A quantum dot of 17 unit cubes in three layers

Layer 1:
· A B ·
· C D ·
· E F ·

Layer 2:
· G H ·
I J K ·
L M N ·

Layer 3:
· · · ·
· O P Q
· · · ·

Layers are stacked along z, with x to the right and y up the page. Bound the lowest eigenvalue λ of the continuum −∇² in the union of A to Q, with ψ = 0 on its surface. Where is the coarse lower bound's slack?

Bounds are rounded outwards (lower ones down, upper ones up). Gaps come from the printed bounds.

Enlarging the dot lowers λ, so the enclosing 4×3×3 box gives λ ≥ π²(1/16 + 1/9 + 1/9) ≥ 2.810. The ball of the same volume 17, with a radius just under 1.5951, lies lower too (Faber–Krahn), so λ ≥ π²/1.5951² ≥ 3.879. Along a wall-to-wall chord of length ℓ, the kinetic energy is at least π²/ℓ² per unit probability. Summed over the axis-parallel chords through a point, 1/ℓ² is 1/9 + 1/9 + 1/9 = 1/3 in J and K; 1/9 + 1/9 + 1/4 = 17/36 in C, D, M and N; 1/9 + 1/4 + 1/4 = 11/18 in A, B, E, F, G and H; 1/9 + 1/9 + 1 = 11/9 in O and P; 1/9 + 1/4 + 1 = 49/36 in I and L; 1/9 + 1 + 1 = 19/9 in Q. So λ ≥ π²/3 ≥ 3.289.

A plane section, which costs at least its own lowest level (certified separately), can replace two of the chords. Each cube then pays for its section and for the chord normal to it.

normal | sections and their lower bounds | a cheapest cube | λ ≥
x | ACEGJMO, BDFHKNP 3.26; IL 12.33; Q 19.73 | J: 3.26 + π²/9 | 4.35
y | CDIJKOPQ 3.20; EFLMN 4.69; ABGH 4.93 | C: 3.20 + π²/9 | 4.29
z | GHIJKLMN 2.72; ABCDEF 3.56; OPQ 10.96 | J: 2.72 + π²/9 | 3.81

The inscribed 2×3×2 box ABCDEFGHJKMN gives λ ≤ 11π²/18 ≤ 6.032. A better trial state mixes the normalized ground states of three boxes, each extended by zero: u₁ on ABCDEFGHJKMN (2×3×2, level 6.032), u₂ on CDJKOP (2×1×3, level 13.44) and u₃ on IJKLMN (3×2×1, level 13.44). Where they overlap, (∫uᵢuⱼ, ∫∇uᵢ·∇uⱼ) is (0.580, 2.71) for u₁u₂; (0.394, 1.84) for u₁u₃; (0.348, 1.63) for u₂u₃. These are rounded to the safe side, and ψ = 20u₁ + 2u₂ + u₃ has ∫ψ² ≥ 468.552 and ∫|∇ψ|² ≤ 2776.92, so λ ≤ 5.927.

Hersch's method gives each shared face its own number p, and adds p∫ψ² over that face to the energy on one side and −p∫ψ² on the other, which changes nothing in total. Each cube then separates into intervals with these Robin coefficients at their ends (∞ at walls), and λ is at least the lowest cube's level. The table gives each interval's two coefficients and its ground state, with rounded constants and coordinates measured within the cube, and adds up the exact levels, each rounded down.

cube | x ends: ground state | y | z | level ≥
A | (∞, 0): sin(πx/2) | (−0.6, ∞): sin(1.05(1−y)) | (∞, −0.3): sin(1.35z) | 2.46 + 1.10 + 1.82 = 5.38
B | (0, ∞): cos(πx/2) | (−0.6, ∞): sin(1.05(1−y)) | (∞, −0.3): sin(1.35z) | 2.46 + 1.10 + 1.82 = 5.38
C | (∞, 0.1): sin(1.63x) | (0.5, 0.6): cos(1.00y − 0.46) | (∞, −0.4): sin(1.26z) | 2.66 + 1.00 + 1.59 = 5.25
D | (−0.1, ∞): sin(1.50(1−x)) | (0.5, 0.6): cos(1.00y − 0.46) | (∞, −0.2): sin(1.43z) | 2.26 + 1.00 + 2.05 = 5.31
E | (∞, 0.1): sin(1.63x) | (∞, −0.5): sin(1.17y) | (∞, −0.5): sin(1.17z) | 2.66 + 1.35 + 1.35 = 5.36
F | (−0.1, ∞): sin(1.50(1−x)) | (∞, −0.5): sin(1.17y) | (∞, −0.3): sin(1.35z) | 2.26 + 1.35 + 1.82 = 5.43
G | (∞, 0.1): sin(1.63x) | (−1.1, ∞): sinh(0.553(1−y)) | (0.3, ∞): sin(1.74(1−z)) | 2.66 − 0.31 + 3.03 = 5.38
H | (−0.1, ∞): sin(1.50(1−x)) | (−1, ∞): (1−y) | (0.3, ∞): sin(1.74(1−z)) | 2.26 + 3.03 = 5.29
I | (∞, −2.9): sinh(2.88x) | (0.9, ∞): sin(1.99(1−y)) | (∞, ∞): sin(πz) | −8.31 + 3.97 + 9.86 = 5.52
J | (2.9, 0.2): sin(1.30x + 0.42) | (0.8, 1.1): cos(1.27y − 0.56) | (0.4, 2.8): sin(1.39(1−z) + 0.46) | 1.69 + 1.62 + 1.93 = 5.24
K | (−0.2, ∞): sin(1.43(1−x)) | (1, 1): cos(1.31y − 0.65) | (0.2, 2.3): sin(1.24(1−z) + 0.49) | 2.05 + 1.70 + 1.53 = 5.28
L | (∞, −2.2): sinh(2.14x) | (∞, −0.9): sin(0.542y) | (∞, ∞): sin(πz) | −4.58 + 0.29 + 9.86 = 5.57
M | (2.2, 0.1): sin(1.17x + 0.49) | (∞, −0.8): sin(0.759y) | (0.5, ∞): sin(1.84(1−z)) | 1.36 + 0.57 + 3.37 = 5.30
N | (−0.1, ∞): sin(1.50(1−x)) | (∞, −1): y | (0.3, ∞): sin(1.74(1−z)) | 2.26 + 3.03 = 5.29
O | (∞, 0.4): sin(1.79x) | (∞, ∞): sin(πy) | (−2.8, ∞): sinh(2.78(1−z)) | 3.20 + 9.86 − 7.72 = 5.34
P | (−0.4, 3.8): sin(0.924(1−x) + 0.24) | (∞, ∞): sin(πy) | (−2.3, ∞): sinh(2.25(1−z)) | 0.85 + 9.86 − 5.06 = 5.65
Q | (−3.8, ∞): sinh(3.80(1−x)) | (∞, ∞): sin(πy) | (∞, ∞): sin(πz) | −14.42 + 9.86 + 9.86 = 5.30

Hence λ ≥ 5.24, set by J, which beats the planes' 4.35. Subdividing tightens this. Each row below uses the optimal p on its grid for the lower bound, and Rayleigh–Ritz with piecewise triquadratic functions for the upper one. Graded parts grow as 1:3:5 from both ends.

parts per side | numbers p | functions | lower | upper | gap/upper | time
1 | 27 | 59 | 5.31 | 5.65 | 6.0% | 8 ms
2 equal | 312 | 743 | 5.38 | 5.59 | 3.8% | 40 ms
4 equal | 2880 | 7247 | 5.471 | 5.567 | 1.7% | 0.7 s
4 graded | 2880 | 7247 | 5.497 | 5.561 | 1.2% | 0.6 s
6 graded | 10152 | 26039 | 5.524 | 5.557 | 0.59% | 8.0 s

With undivided cubes, the best p makes all 17 levels equal, and their Lagrange multipliers act as probabilities. On the best trial state the 17 inequalities have a total slack of 5.557 − 5.31 ≈ 0.25. The shares, uncertified, are:

cube | multiplier | trial probability | slack
J | 23.5% | 21.1% | 50.2%
K | 16.4% | 16.8% | 19.4%
C | 11.9% | 13.1% | 2.5%
D | 10.5% | 12.0% | 0.3%
M | 6.6% | 6.1% | 10.0%
G | 4.7% | 4.7% | 3.2%
N | 4.3% | 4.6% | 1.6%
E | 4.2% | 4.3% | 1.5%
H | 4.1% | 4.3% | 1.5%
F | 3.6% | 3.9% | 0.2%
A | 3.5% | 3.8% | 0.3%
B | 3.3% | 3.6% | 0.2%
O | 1.1% | 0.6% | 2.5%
P | 1.0% | 0.5% | 2.4%
I | 0.9% | 0.4% | 3.2%
L | 0.4% | 0.2% | 0.9%
Q | <0.1% | <0.1% | 0.1%